Closing an energy window from both sides: three empty orbitals and five lone pairs of the anion [C-]#CSC=O with its C1–C2 bond stretched to 2.55 Å

The anion C₃HOS⁻ (SMILES [C-]#CSC=O, with its heavy atoms numbered from the left), with its C1–C2 bond stretched from 1.22 to 2.55 Å. It lies in the xy plane. We keep 10 electrons in 8 localized RHF/6-31G orbitals, and freeze the other 34. Filled in the mean field: 1 = s(C2), 2 = s(C1), 3 = pz(S), 4 = p(C2), 5 = pz(C1). Empty: 6 = p(C1), 7 = pz(C2), 8 = p′(C1).

H = Σ h_pq E_pq + ½ Σ (pq|rs)(E_pq E_rs − δ_qr E_ps), where E_pq = a_p†a_q + b_p†b_q, and a and b annihilate up and down electrons. Our bounds are for this finite model, defined by these rounded integrals, with h_pq = h_qp, (pq|rs) = (qp|rs) = (rs|pq) and all others zero. Repulsion integrals under 4 were replaced by their mean field. All energies are in millihartree.
h11 = −3246, h22 = −3165, h33 = −2173, h44 = −2789, h55 = −2785, h66 = −2851, h77 = −2846, h88 = −2929, h12 = −54, h14 = −5, h18 = 32, h24 = −3, h28 = −175, h35 = −21, h37 = −254, h46 = 4, h48 = −3, h57 = −4
(11|11) = 572, (11|22) = 235, (11|33) = 240, (11|44) = 489, (11|55) = 235, (11|66) = 240, (11|77) = 531, (11|88) = 282, (22|22) = 577, (22|33) = 122, (22|44) = 195, (22|55) = 544, (22|66) = 564, (22|77) = 195, (22|88) = 556, (33|33) = 426, (33|44) = 264, (33|55) = 123, (33|66) = 125, (33|77) = 286, (33|88) = 136, (44|44) = 495, (44|55) = 195, (44|66) = 203, (44|77) = 480, (44|88) = 229, (55|55) = 556, (55|66) = 517, (55|77) = 197, (55|88) = 512, (66|66) = 597, (66|77) = 201, (66|88) = 532, (77|77) = 580, (77|88) = 233, (88|88) = 589
(12|12) = 5, (13|13) = 5, (14|14) = 89, (17|17) = 99, (18|18) = 31, (25|25) = 113, (26|26) = 117, (28|28) = 112, (37|37) = 33, (46|46) = 11, (47|47) = 25, (48|48) = 5, (56|56) = 29, (57|57) = 4, (58|58) = 29, (68|68) = 31, (78|78) = 6
(11|12) = 6, (11|18) = −73, (11|28) = 44, (11|35) = 5, (11|37) = 70, (11|46) = −36, (11|48) = −4, (11|57) = 19, (22|18) = 60, (22|28) = −11, (22|37) = 18, (22|46) = 40, (22|48) = 5, (22|57) = −29, (33|18) = −23, (33|28) = 14, (33|37) = −42, (33|46) = −19, (33|57) = 10, (44|14) = 5, (44|18) = −63, (44|28) = 32, (44|35) = 4, (44|37) = 55, (44|46) = −42, (44|48) = −6, (44|57) = 17, (55|18) = 52, (55|28) = 7, (55|37) = 19, (55|46) = 35, (55|48) = 4, (55|57) = −29, (66|18) = 54, (66|28) = 7, (66|37) = 19, (66|46) = 42, (66|48) = 4, (66|57) = −26, (77|18) = −74, (77|28) = 33, (77|35) = 5, (77|37) = 72, (77|46) = −41, (77|48) = −6, (77|57) = 22, (88|12) = 4, (88|14) = 4, (88|18) = 56, (88|28) = 19, (88|37) = 24, (88|46) = 32, (88|48) = 5, (88|57) = −23
(12|28) = 21, (13|17) = 21, (13|78) = −4, (14|16) = −11, (14|26) = 8, (14|48) = −17, (14|68) = 7, (15|17) = 8, (15|58) = 6, (16|68) = 5, (17|25) = 8, (17|78) = −22, (18|37) = −11, (18|46) = 15, (18|57) = −8, (24|26) = 13, (25|27) = −9, (25|58) = 7, (26|68) = 7, (28|37) = 5, (34|47) = 7, (37|46) = −6, (46|57) = −5, (47|67) = −4

We want a narrow window on the energy E of the lowest singlet. Is the lower bound or the trial state more at fault? The variational 2-RDM (two-electron reduced density matrix) lower bound, or bootstrap, is a semidefinite program. Its unknowns are the one- and two-body moments (expectation values), and it minimizes ⟨H⟩ under conditions that the true state meets. The moments that it finds, the minimizer, need not be those of any state. They can be taken real, and averaged over spin rotations and the changes of orbitals' signs that leave H unchanged. We start with the sum rules ⟨N⟩ = 10, ⟨E_pq N⟩ = 10⟨E_pq⟩ and ⟨S²⟩ = 0, and with ⟨O†O⟩ ≥ 0 for every O that removes two electrons (the P condition), adds two (Q) or moves one (G). At each step we try further conditions, going on to larger ones, up to a limit, if none gains much. We shortlist them by their results, and from that list keep the cheapest that gains at least two thirds as much as the best. We then try some larger trial states, and take the smallest that would gain more than that condition did. As if full CI were out of reach, we allow at most 999 coefficients.

For orbital 1, say, α1 = a1†a1, β1 = b1†b1, α1′ = 1 − α1, n1 = E11, m1 = 2 − n1, q1 = n1 − 1, S1 is its spin, and z1 and s1 project on zero and single occupation. A configuration lists the number of electrons in each orbital. The upper bound comes from a cheap configuration-interaction (CI) trial state, here CI in the configurations 22211110, 22221010, 20211112, 22212100, 12211111 and 22111120, at −15666.011. Its main configurations, with their weights rounded down, are 22211110 91.0%, 22221010 3.9%, 22212100 2.4%, 20211112 1.3%, 12211111 0.96%, 22111120 0.16%. We start from the minimizer's likeliest configuration, and add others, now and later, in order of their gains in perturbation theory. Numbers are computed in floating point unless they are called proved. Proved bounds are rounded outwards. Unproved energies and gains can be off by 1 in their last digit, as we round them so that they add up. Working uses the printed numbers, an expectation value given without working uses the unrounded moments, and a 0 may be a small number rounded.

Step 1. P, Q and G give −15693.445, which leaves a gap of 27.434. We show a few of the moments, rounded, in units of 10⁻⁴. We mostly pick ones that differ a lot from the trial state's, or that a test below depends on.
moment | meaning | trial state | minimizer
q5 | excess electrons in pz(C1) | 241 | 985
s5 | pz(C1) singly occupied | 9759 | 8898
z2 | s(C1) empty | 139 | 295
S2·S5 | spin correlation of s(C1) and pz(C1) | 0 | 93
S2·S7 | spin correlation of s(C1) and pz(C2) | 0 | −115
E64 | an electron from p(C2) to p(C1) | 2352 | 3089
E81 | an electron from s(C2) to p′(C1) | 409 | 1040
Against the trial state, the minimizer changes the terms of H that move no electrons by +38.62. Among the others, it saves most on moving an electron from s(C2) to p′(C1) (−17.78), then an electron from p(C2) to p(C1) (−14.34), then a pair from s(C1) to p′(C1) (−10.03).

Erdahl's T1 condition is ⟨O†O + OO†⟩ ≥ 0 for any sum O of products of three annihilators. The three-body terms cancel. T2 is like T1, but for products of a creator followed by two annihilators. The negative eigenvalues of the whole T1 matrix, over spin orbitals, add up to −8940 in those units, with most weight on products of the orbitals 258 (8%), 268 (5%), 577 (4%) and 466 (4%). Those of T2 add up to −46683, led by 5†46 (3%), 6†57 (3%), 6†47 (2%) and 7†46 (2%).

To find the numbered tests, we scan thousands of simple inequalities at the minimizer, and pick a few that it breaks, favouring short ones with a large estimated gain.

(1) The spin of s(C1) can't pair fully with p(C2), pz(C2) and p′(C1) at once. They have spin j ≤ 3/2, and its product with a spin ½ is at least −(j + 1)/2. So S2·(S4 + S7 + S8) ≥ −(5/4) s2.
⟨(5/4) s2 + S2·S4 + S2·S7 + S2·S8⟩ = (5/4)(11) + (−110) + (−115) + (−13) ≈ −224, which is impossible. The trial state gives 0.

(2) The spin of pz(C1) can couple to s(C1) only while that holds one electron, and S2·S5 is −¾ in a singlet and ¼ in a triplet. So S2·S5 ≤ ¼ s2.
⟨¼ s2 − S2·S5⟩ = ¼(11) − 93 ≈ −90, which is impossible. The trial state gives 0.

Three sets in braces give the orbitals for each of O's three factors. Doublet or quartet limits O to that spin. We can ask that a few orbitals have a positive reduced density matrix, with only the electron numbers and spins that the other orbitals can complete. Its higher moments are new unknowns, shared with any other condition on those orbitals.
A condition's cost is its number of Lagrange multipliers: one for an equation or inequality, and r(r + 1)/2 for each spin block with r rows, which makes 6304 for P, Q and G. Its least eigenvalue is that of its matrix at the current minimizer, in the moments' units, with a row for each distinct product of operators. Its gain is the rise in the bound when we add it and solve again. A density matrix has a row for each allowed state. Higher moments are chosen to make the least eigenvalue as large as possible, even where kept conditions share them.
To search for good orbitals for a type of condition, we estimate the gains of many choices, solve with up to three of the most promising, and list the best. Other candidates may just take the orbitals of a numbered test. In all we solve with 11 conditions, and list 7.
condition | cost | least eigenvalue | gain
(2) alone | 1 | – | 0.851
(1) alone | 1 | – | 1.841
density matrix of {2,5} | 15 | −45 | 0.851
T2 on {1,4,6,8}†{7}{5,7} | 88 | −189 | 0.257
density matrix of {2,5,6} | 105 | −14 | 2.022
quartet T2 on {2,5}†{1,4,7,8}{2,4,7,8} | 210 | −109 | 2.494
T1 on {1}{1,4,7}{3,5,6,7,8} | 345 | −113 | 0.906
We keep (1) alone, and the gap falls to 25.593.

We can also lower the upper bound. The trial state has 13 coefficients, one for each spin-adapted configuration, and we try some with more.
trial state | coefficients | fall in energy
the same CI with 02211112 and 12221011 added | 17 | 2.234
CI with no singly occupied orbital (DOCI) | 56 | −66.146
CISD (up to two electrons moved from 22211110) | 376 | 6.882
multireference CISD (up to two electrons moved from 22211110 or 22221010) | 422 | 7.950
We move to the same CI with 02211112 and 12221011 added, at −15668.245, and the gap falls to 23.359.

Step 2.
moment | meaning | trial state | minimizer
q5 | excess electrons in pz(C1) | 238 | 877
q7 | excess electrons in pz(C2) | −222 | −752
s5 | pz(C1) singly occupied | 9762 | 9070
m1m2 | holes in s(C2) times holes in s(C1) | 0 | 506
E81 | an electron from s(C2) to p′(C1) | 720 | 1019

The negative eigenvalues of T1 add up to −8177, led by 557 (5%), 258 (5%), 466 (5%) and 577 (4%). Those of T2 add up to −45125, led by 5†46 (2%), 6†57 (2%), 6†47 (2%) and 7†46 (2%).

(3) An orbital that is empty or doubly occupied acts as a spin ½ (Anderson's pseudospin), which adding a pair flips. W = ¼[(n1 − 1)(n2 − 1) + (E12² + E21²)] is a product of the pseudospins of s(C2) and s(C1). It is ¼ or −¾ if neither is singly occupied, and otherwise 0. So W ≤ ¼(1 − s1).
⟨¼(1 − s1) − W⟩ = ⟨¼ m2 + ½ z1 − ¼ m1m2 − ½ E21²⟩ = ¼(478) + ½(73) − ¼(506) − ½(172) = −56.5, which is impossible. The trial state gives 38.

(4) An odd number of electrons in s(C2) and pz(S) leaves a net spin. With Y = m1 + m3 − 2 q7 − 1 and T = S1 + S3, Y + 2Tz is odd, so its square is at least 1, and averaging over rotations gives 3Y² + 4T² ≥ 3.
⟨Y²⟩ = ⟨5 − m1 − m3 + 4 q7 + 2 z1 + 2 z3 − 4 s7 + 2 m1m3 − 4 m1q7 − 4 m3q7⟩ = 50000 − 597 − 24 + 4(−752) + 2(73) + 2(2) − 4(9174) + 2(8) − 4(259) − 4(18) = 8733
⟨T²⟩ = ⟨¾ s1 + ¾ s3 + 2 S1·S3⟩ = ¾(450) + ¾(20) + 2(0) = 352.5
⟨3Y² + 4T² − 3⟩ = 3(8733) + 4(352.5) − 30000 = −2391, which is impossible. The trial state gives 193.

Braces limit O to some orbitals.
We solve with 11 conditions, and list 7.
condition | cost | least eigenvalue | gain
(3) for every choice of orbitals | 56 | – | 0.554
density matrix of {1,2,8} | 105 | −14 | 1.979
(4) for every choice of orbitals | 168 | – | 0.512
quartet T2 on {2,5}†{1,4,7,8}{2,4,7,8} | 210 | −50 | 0.653
quartet T2 on {1,2,7,8} | 300 | −114 | 1.219
T2 on {1,2,8} | 423 | −165 | 1.246
quartet T2 on {2,5,6}†{1,4,6,7}{2,4,6,7} | 465 | −217 | 1.328
We keep the density matrix of {1,2,8}, and the gap falls to 21.380.

trial state | coefficients | fall in energy
the same CI with 20221012 and 22201210 added | 19 | 1.627
CI with a fixed number of electrons in each group of orbitals (2 in {1}, 2 in {2,8}, 2 in {3}, 2 in {4,6}, 2 in {5,7}) | 37 | −3.711
multireference CISD (up to two electrons moved from 22211110 or 22221010) | 422 | 5.716
CISDT (up to three electrons moved from 22211110) | 876 | 6.523
We move to multireference CISD (up to two electrons moved from 22211110 or 22221010), at −15673.961, and the gap falls to 15.664.

Step 3.
moment | meaning | trial state | minimizer
q5 | excess electrons in pz(C1) | 338 | 916
s5 | pz(C1) singly occupied | 9622 | 8969
m1q7 | holes in s(C2) times excess electrons in pz(C2) | 13 | 259
E81 | an electron from s(C2) to p′(C1) | 817 | 974
E62E24 | electrons from s(C1) to p(C1) and from p(C2) to s(C1) | 36 | −219
Against the trial state, the minimizer changes the terms of H that move no electrons by +21.12. Among the others, it saves most on moving an electron from s(C2) to p′(C1) (−9.05), then an electron from p(C2) to p(C1) (−6.00), then an electron from pz(C1) to pz(C2) (−4.60).

The negative eigenvalues of T1 add up to −8276, led by 258 (5%), 466 (4%), 557 (4%) and 567 (4%). Those of T2 add up to −42676, led by 5†46 (2%), 6†57 (2%), 6†47 (2%) and 5†47 (2%).

(5) This tests the amplitude for moving an electron from p(C2) to p(C1) with the T2 operators u = b2†a2a4 and v = b2†a2a6, writing (u,v) for ⟨u†v + vu†⟩.
(u,u) = ⟨α2β2′α4 + α2′β2α4′⟩ = ⟨½ m2 − z2 + ⅔ S2·S4⟩ = ½(474) − 218 + ⅔(−52) ≈ −15.7, which is already impossible
(v,v) = ⟨α2β2′α6 + α2′β2α6′⟩ = ⟨½ m2 − z2 + ⅔ S2·S6⟩ = ½(474) − 218 + ⅔(30) = 39
(u,v) = ⟨−a6†a4α2′ + a6†a4β2′⟩ = ⟨⅙ E64m2 − ⅓ E62E24⟩ = ⅙(−33) − ⅓(−219) = 67.5
For O = u − v, (O,O) = −15.7 + 39 − 2(67.5) ≈ −112, which is impossible. The trial state gives 8.8.

(6) X = m1 − q7, or 3 less the electrons in s(C2) and pz(C2), takes integer values, so X² ≥ X.
⟨X⟩ = ⟨m1 − q7⟩ = 577 − (−813) = 1390
⟨X²⟩ = ⟨1 + m1 + 2 z1 − s7 − 2 m1q7⟩ = 10000 + 577 + 2(81) − 9120 − 2(259) = 1101
⟨½X(X − 1)⟩ = ½(1101) − ½(1390) = −144.5, which is impossible. The trial state gives 34. Mixing in 144.5/178.5 ≈ 81% of the trial state would repair it, so alone it can close at most that much of the gap.

We solve with 12 conditions, and list 9.
condition | cost | least eigenvalue | gain
(6) alone | 1 | – | 0.331
(6) for every choice of orbitals | 28 | – | 0.331
density matrix of {2,4,6} | 105 | −12 | 0.557
(5) for every choice of orbitals | 168 | – | 0.181
quartet T2 on {4,5,6,7} | 300 | −374 | 0.515
T2 on {2,4,6} | 423 | −132 | 0.479
quartet T2 on {2,5,6}†{1,4,6,7}{2,4,6,7} | 465 | −198 | 0.867
quartet T2 on {4,5,6,7,8}†{4,6,7}{5,6,7} | 465 | −392 | 0.620
density matrix of {2,4,6,8} | 902 | −4.4 | 1.382
We keep the density matrix of {2,4,6,8}, and the gap falls to 14.282.

trial state | coefficients | fall in energy
the same CI with 20212102, 20222002 and 20111122 added | 426 | 0.644
the same CI with 20212102, 20222002, 20111122, 10221211, 02201212, 20222200, 10212121 and 20201212 added | 433 | 0.832
multireference CISD (up to two electrons moved from 22211110, 22221010 or 22212100) | 465 | 0.554
CI with at most two singly occupied orbitals | 476 | −73.452
The condition gained more, so the trial state stays.

Step 4.
moment | meaning | trial state | minimizer
q5 | excess electrons in pz(C1) | 338 | 857
s5 | pz(C1) singly occupied | 9622 | 9028
z2 | s(C1) empty | 146 | 191
S2·S5 | spin correlation of s(C1) and pz(C1) | 0 | 51
E81 | an electron from s(C2) to p′(C1) | 817 | 980

The negative eigenvalues of T1 add up to −6412, led by 557 (6%), 577 (5%), 466 (5%) and 258 (5%). Those of T2 add up to −32543, led by 5†46 (3%), 6†57 (3%), 6†47 (3%) and 4†57 (2%).

(7) W = S2·S8 − 2 S2·S5 vanishes unless s(C1) has an unpaired electron. If only orbital 8 has one too, W ≥ −¾, and if only 5 has, W ≥ −½. If both have, W is −¼ in the quartet and ¼ ± ½√7 in the doublets. So, rounding down, W ≥ −(9/8) s2.
⟨(9/8) s2 + S2·S8 − 2 S2·S5⟩ = (9/8)(37) + (−7) − 2(51) ≈ −67, which is impossible. The trial state gives 12.2.

We solve with 9 conditions, and list 6.
condition | cost | least eigenvalue | gain
T2 on {1,2,8}†{2,7}{5,7} | 276 | −156 | 0.774
(7) for every choice of orbitals | 336 | – | 0.325
T2 on {2,5,8} | 423 | −56 | 0.386
quartet T2 on {2,5,6}†{1,4,6,7}{2,4,6,7} | 465 | −237 | 0.421
density matrix of {1,2,5,8} | 902 | −3.1 | 1.639
quartet T2 on {4,5,6,7,8} | 1275 | −423 | 1.146
We keep the density matrix of {1,2,5,8}, and the gap falls to 12.643.

trial state | coefficients | fall in energy
the same CI with 20212102, 20222002 and 20111122 added | 426 | 0.644
the same CI with 20212102, 20222002, 20111122, 10221211, 02201212, 20222200, 10212121 and 20201212 added | 433 | 0.832
multireference CISD (up to two electrons moved from 22211110, 22221010 or 22212100) | 465 | 0.554
CISDT (up to three electrons moved from 22211110) | 876 | 0.807
The condition gained more, so the trial state stays.

Step 5.
moment | meaning | trial state | minimizer
q7 | excess electrons in pz(C2) | −323 | −791
s5 | pz(C1) singly occupied | 9622 | 9112
m1q7 | holes in s(C2) times excess electrons in pz(C2) | 13 | 203
E75 | an electron from pz(C1) to pz(C2) | 2155 | 2876
E81 | an electron from s(C2) to p′(C1) | 817 | 981
Against the trial state, the minimizer changes the terms of H that move no electrons by +16.00. Among the others, it saves most on moving an electron from s(C2) to p′(C1) (−9.45), then an electron from pz(C1) to pz(C2) (−4.08), then an electron from p(C2) to p(C1) (−2.92).

The negative eigenvalues of T1 add up to −6974, led by 557 (6%), 456 (6%), 466 (5%) and 577 (5%). Those of T2 add up to −32823, led by 5†46 (4%), 6†57 (3%), 5†67 (3%) and 6†47 (3%).

(8) An odd number of electrons in s(C2) and pz(S) leaves a net spin. With Y = m1 − m3 − 2 q7 − 1 and T = S1 − S3, Y + 2Tz is odd, so 3Y² + 4T² ≥ 3.
⟨Y²⟩ = ⟨5 − m1 + 3 m3 + 4 q7 + 2 z1 + 2 z3 − 4 s7 − 2 m1m3 − 4 m1q7 + 4 m3q7⟩ = 50000 − 550 + 3(27) + 4(−791) + 2(67) + 2(2) − 4(9142) − 2(9) − 4(203) + 4(18) = 9179
⟨T²⟩ = ⟨¾ s1 + ¾ s3 − 2 S1·S3⟩ = ¾(416) + ¾(23) − 2(1) ≈ 327
⟨3Y² + 4T² − 3⟩ = 3(9179) + 4(327) − 30000 = −1155, which is impossible. The trial state gives 1163.

We solve with 8 conditions, and list 5.
condition | cost | least eigenvalue | gain
density matrix of {4,5,6} | 105 | −24 | 0.178
(8) for every choice of orbitals | 336 | – | 0.098
T2 on {5,6,7} | 423 | −268 | 0.078
quartet T2 on {4,5,6,8}†{4,6,7,8}{5,6,7,8} | 820 | −458 | 0.865
quartet T2 on {4,5,6,7,8} | 1275 | −472 | 1.410
We keep quartet T2 on {4,5,6,7,8}, and the gap falls to 11.233.

trial state | coefficients | fall in energy
the same CI with 20212102, 20222002 and 20111122 added | 426 | 0.644
the same CI with 20212102, 20222002, 20111122, 10221211, 02201212, 20222200, 10212121 and 20201212 added | 433 | 0.832
multireference CISD (up to two electrons moved from 22211110, 22221010 or 22212100) | 465 | 0.554
CISDT (up to three electrons moved from 22211110) | 876 | 0.807
The condition gained more, so the trial state stays.

Step 6.
moment | meaning | trial state | minimizer
q7 | excess electrons in pz(C2) | −323 | −824
s5 | pz(C1) singly occupied | 9622 | 9101
s7 | pz(C2) singly occupied | 9605 | 9078
m1q7 | holes in s(C2) times excess electrons in pz(C2) | 13 | 219
E81 | an electron from s(C2) to p′(C1) | 817 | 1037

The negative eigenvalues of T1 add up to −1992, led by 177 (11%), 147 (9%), 568 (9%) and 268 (6%). Those of T2 add up to −10277, led by 7†28 (3%), 2†27 (2%), 2†25 (2%) and 1†28 (2%).

(9) X = m1 − m3 − q7 takes integer values, so X² ≥ X.
⟨X⟩ = ⟨m1 − m3 − q7⟩ = 572 − 31 − (−824) = 1365
⟨X²⟩ = ⟨1 + m1 + m3 + 2 z1 + 2 z3 − s7 − 2 m1m3 − 2 m1q7 + 2 m3q7⟩ = 10000 + 572 + 31 + 2(70) + 2(2) − 9078 − 2(13) − 2(219) + 2(21) = 1247
⟨½X(X − 1)⟩ = ½(1247) − ½(1365) = −59, which is impossible. The trial state gives 73.

We solve with 18 conditions, and list 9. From a long list like this one we also drop some at random, but never the best of all.
condition | cost | least eigenvalue | gain
density matrix of {1,3,7} | 105 | −4.7 | 0.308
(9) for every choice of orbitals | 168 | – | 0.046
density matrices of {1,7,8}, {2,5,7}, {3,7,8} and {5,7,8} | 420 | −7.5 | 0.661
T2 on {1,7,8} | 423 | −33 | 0.012
T1 on {1,8}{1,5,7}{3,5,7,8} | 480 | −113 | 0.752
quartet T2 on {4,5,6,8}†{4,6,7,8}{5,6,7,8} | 820 | 0.51 | 0.000
T1 on {1,4,5,6,7,8} | 2695 | −111 | 1.152
T2 on {1,4,6,7,8}†{5,7}{1,4,5,6,7} | 3870 | −91 | 0.428
quartet T2 on {1,2,4,5,6,7} | 4095 | −44 | 0.449
The last addition has cut the gain of quartet T2 on {4,5,6,8}†{4,6,7,8}{5,6,7,8} from 0.865 to 0.000. We keep T1 on {1,4,5,6,7,8}, and the gap falls to 10.081.

trial state | coefficients | fall in energy
the same CI with 20212102, 20222002 and 20111122 added | 426 | 0.644
the same CI with 20212102, 20222002, 20111122, 10221211, 02201212, 20222200, 10212121 and 20201212 added | 433 | 0.832
multireference CISD (up to two electrons moved from 22211110, 22221010 or 22212100) | 465 | 0.554
CISDT (up to three electrons moved from 22211110) | 876 | 0.807
The condition gained more, so the trial state stays.

We stop here, at our limit of six steps.

T2′ extends T2 by letting each of its two squares add its own single annihilators, on any of the same orbitals, to O.
These six additions cost 5880. Leaving out each addition in turn would lose 0.000, 0.000, 1.580, 1.554, 0.432 and 1.152. So the density matrix of {1,2,8}, for one, could now be dropped. For comparison, with the last trial state, P, Q and G would leave 13.226 with all of T1 at a cost of 15792, or 3.318 with all of T2′ at a cost of 164856.

For the conditions that we kept, the Lagrange multipliers write H as a constant plus terms with nonnegative expectation values (a sum-of-squares certificate, too long to print). Rounding them and the trial state, checking in exact arithmetic and rounding the result outwards proves −15684.043 ≤ E ≤ −15673.961.
Evaluating the certificate in the trial state shows where the remaining gap is, rounded so as to add up: 0.045 in P, 1.983 in Q, 5.470 in G, 0.051 in the density matrix of {1,2,8}, 0.326 in the density matrix of {2,4,6,8}, 0.485 in the density matrix of {1,2,5,8}, 0.699 in quartet T2 on {4,5,6,7,8} and 1.022 in T1 on {1,4,5,6,7,8}. The other condition has under 0.001. Full CI, which is affordable here, gives −15674.950, so 0.989 of the gap is the trial state's own error.